Two-orbital bosons with pair exchange on the diamond chain at filling 1

Each site of the infinite diamond chain (each hub A is linked to the next through two B sites, which share a rung) holds any number of bosons a and b, with n = n_a + n_b. An A site (1/3 of all) has 4 side bonds, and a B site has 2 side bonds and 1 rung bond.
H = −Σ_side K_ij − ½ Σ_rung K_ij + Σ u_i, with K_ij = a_i†a_j + b_i†b_j + h.c. and u = 9n(n − 1) − 3(a†² + b†²)(a² + b²).
Bound e, the lowest energy per site at mean density ⟨n⟩ = 1.

Bounds and percentage ranges are rounded outwards (lower ends down, upper ends up). Gaps and other percentages come from the printed numbers.

Anderson's bound writes H as a sum of overlapping cluster Hamiltonians h, each at least its lowest level. A chemical potential handles the density: replacing u by v = u − 3n shifts e by −3. Each h conserves N = Σ n, so small N can be diagonalized (levels at or near the minimum are rounded down, to certified floors). For the tail of large N, h is bounded by a sum of one-site floors, since ±K_ij ≤ n_i + n_j, and (a†² + b†²)(a² + b²) ≤ n² gives u ≥ −9n + 6n².
A side bond, from A to B, has h = −K₁₂ + ¼v₁ + 0.4v₂. For N = 0…4 the lowest levels are 0, −2, −3.2001, −2.677, −1.333. For whole n the floor is 1.5n² − 4n ≥ 5n − 13.5 on A and 2.4n² − 5.8n ≥ 5n − 12 on B, so h ≥ 5N − 25.5, which is at least −0.5 from N = 5 on.
A rung bond has h = −½K₁₂ + 0.2(v₁ + v₂). For N = 0…4 the lowest levels are 0, −1.1, −1.7662, −1.379, −0.522. For whole n the floor is 1.2n² − 2.9n ≥ 3n − 7 on each end, so h ≥ 3N − 14, which is at least 1 from N = 5 on.
So e ≥ 3 + 4/3 × (−3.2001) + 1/3 × (−1.7662) ≥ −1.856.

For the star of bonds around an A site, let h be 0.9u − 1.58n at the centre, plus the mean of 1.18u − 1.56n − 3.28K over its 4 side neighbours. For N = 0…10 the lowest levels are 0, −2.73, −4.229, −5.014, −5.5351, −5.536, −4.934, −3.776, −2.341, −0.025, 3.005. For whole n the floor is 5.4n² − 12.96n ≥ 3n − 10.56 on the centre and 1.77n² − 3.865n ≥ 3n − 6.65 on each of 4 tips, so h ≥ 3N − 37.16, which is at least −4.16 from N = 11 on.
For the star of bonds around a B site, let h be 0.32u − 0.89n at the centre, plus the mean of 0.05u − 0.18n − 0.36K over its 2 side neighbours, plus 0.09u − 0.27n − 0.25K for its rung neighbour. For N = 0…8 the lowest levels are 0, −1.039, −1.46, −1.642, −1.768, −1.7711, −1.712, −1.473, −1.152, and none is below −0.658 from there to N = 11. For whole n the floor is 1.92n² − 4.38n ≥ 0.9n − 3.36 on the centre, 0.15n² − 0.495n ≥ 0.9n − 3.225 on each of 2 tips and 0.54n² − 1.33n ≥ 0.9n − 2.3 on one tip, so h ≥ 0.9N − 12.11, which is at least −1.31 from N = 12 on.
The stars add up to H with u replaced by u − 1.94n, so e ≥ 1.94 + 1/3 × (−5.536) + 2/3 × (−1.7711) ≥ −1.087.

Trial states bound e from above. The best Gutzwiller product of one-site states that was found has probabilities P(0), P(1), … ≈ 0.159, 0.663, 0.173, 0.005, <0.001, … with a condensate amplitude of 0.80 on A, and 0.141, 0.731, 0.126, 0.002, <0.001, … with a condensate amplitude of 0.72 on B. From its unrounded amplitudes, on-site energy 1.0884 and hopping −1.7181 give e ≤ −0.629. Products of clusters of 2 sites, holding 1/4 of the side bonds and 1/2 of the rung bonds, give −0.671. Matrix-product states of bond dimension 2, 4 and 8 give −0.764, −0.840 and −0.867.

In the table, a cluster's bonds first have equal weights within a class, each with its share of its ends. Then each u, n and bond gets its own weight. The chemical potential is optimized for every entry. Sectors up to the listed N (lower for a row's smaller clusters) are certified one by one, on symmetric states, which hold the lowest level by Perron–Frobenius. A star's rim is the bonds among its tips. Gaps from the reweighted bounds to −0.867 are relative to T = 1.87, the size of the hopping energy in the matrix-product state.
clusters | sites | N ≤ | states in the largest sector | e ≥ (equal) | e ≥ (reweighted) | gap | seconds
bonds | 2, 2 | 18 | 1330 | −1.856 | −1.855 | 53% | 0.6
pairs of adjacent bonds of one class + rung bonds | 3, 3, 2 | 8 | 671 | −1.397 | −1.365 | 27% | 0.5
triangles | 3 | 8 | 671 | −1.326 | −1.326 | 25% | 0.1
two triangles on one bond | 4 | 10 | 5408 | −1.176 | −1.176 | 17% | 0.5
stars | 5, 4 | 16 | 107728 | −1.109 | −1.085 | 12% | 50
stars with their rims | 5, 4 | 13 | 69568 | −1.124 | −1.063 | 10% | 19

Once averaged over the lattice's symmetries, a state has the same ⟨n⟩, ⟨u⟩ and ⟨K⟩ throughout each class, and reweighting exploits that. The optimum of the equally weighted stars with their rims has these uncertified averages:
part | averages | its best share of the class's u or K
α: 1 A site of degree 4 | ⟨n⟩ = 1.04, ⟨u⟩ = 1.37 | 0.99
β: 4 B sites of degree 2 | ⟨n⟩ = 0.99, ⟨u⟩ = 0.75 | 0.99
4 side bonds α–β | ⟨K⟩ = 1.35 | 0.99
2 rung bonds β–β | ⟨K⟩ = 1.23 | 0.98
γ: 2 B sites of degree 3 | ⟨n⟩ = 0.98, ⟨u⟩ = 0.85 | 0.01
δ: 2 A sites of degree 2 | ⟨n⟩ = 1.02, ⟨u⟩ = 1.11 | 0.01
4 side bonds γ–δ | ⟨K⟩ = 1.45 | 0.01
1 rung bond γ–γ | ⟨K⟩ = 1.18 | 0.02
After reweighting, and leaving out any cluster whose bonds get almost no weight, ⟨u⟩ = 1.24 on A sites, ⟨u⟩ = 0.77 on B sites, ⟨K⟩ = 1.34 on side bonds and ⟨K⟩ = 1.20 on rung bonds. Leaving the weights of n, of u or of the bonds unoptimized gives −1.085, −1.116 or −1.116. With all weights free, also making equivalent sites agree on every P(n) up to n = 4 gives −1.062. Thus −1.062 ≤ e ≤ −0.867, and the Gutzwiller bound is too high by 12% to 24% of T.

With the hopping scaled by s, using reweighted two triangles on one bond:
s | e ≥ | Gutzwiller e ≤
1/4 | −0.069 | 0.000
1/2 | −0.296 | −0.012
3/4 | −0.681 | −0.246
5/4 | −1.735 | −1.092
3/2 | −2.335 | −1.608
2 | −3.611 | −2.747
As e is concave in s, the true hopping energy at s = 1 is at least (−3.611 + 0.867)/1 = −2.744 and at most (−0.867 + 0.296)/0.5 = −1.142.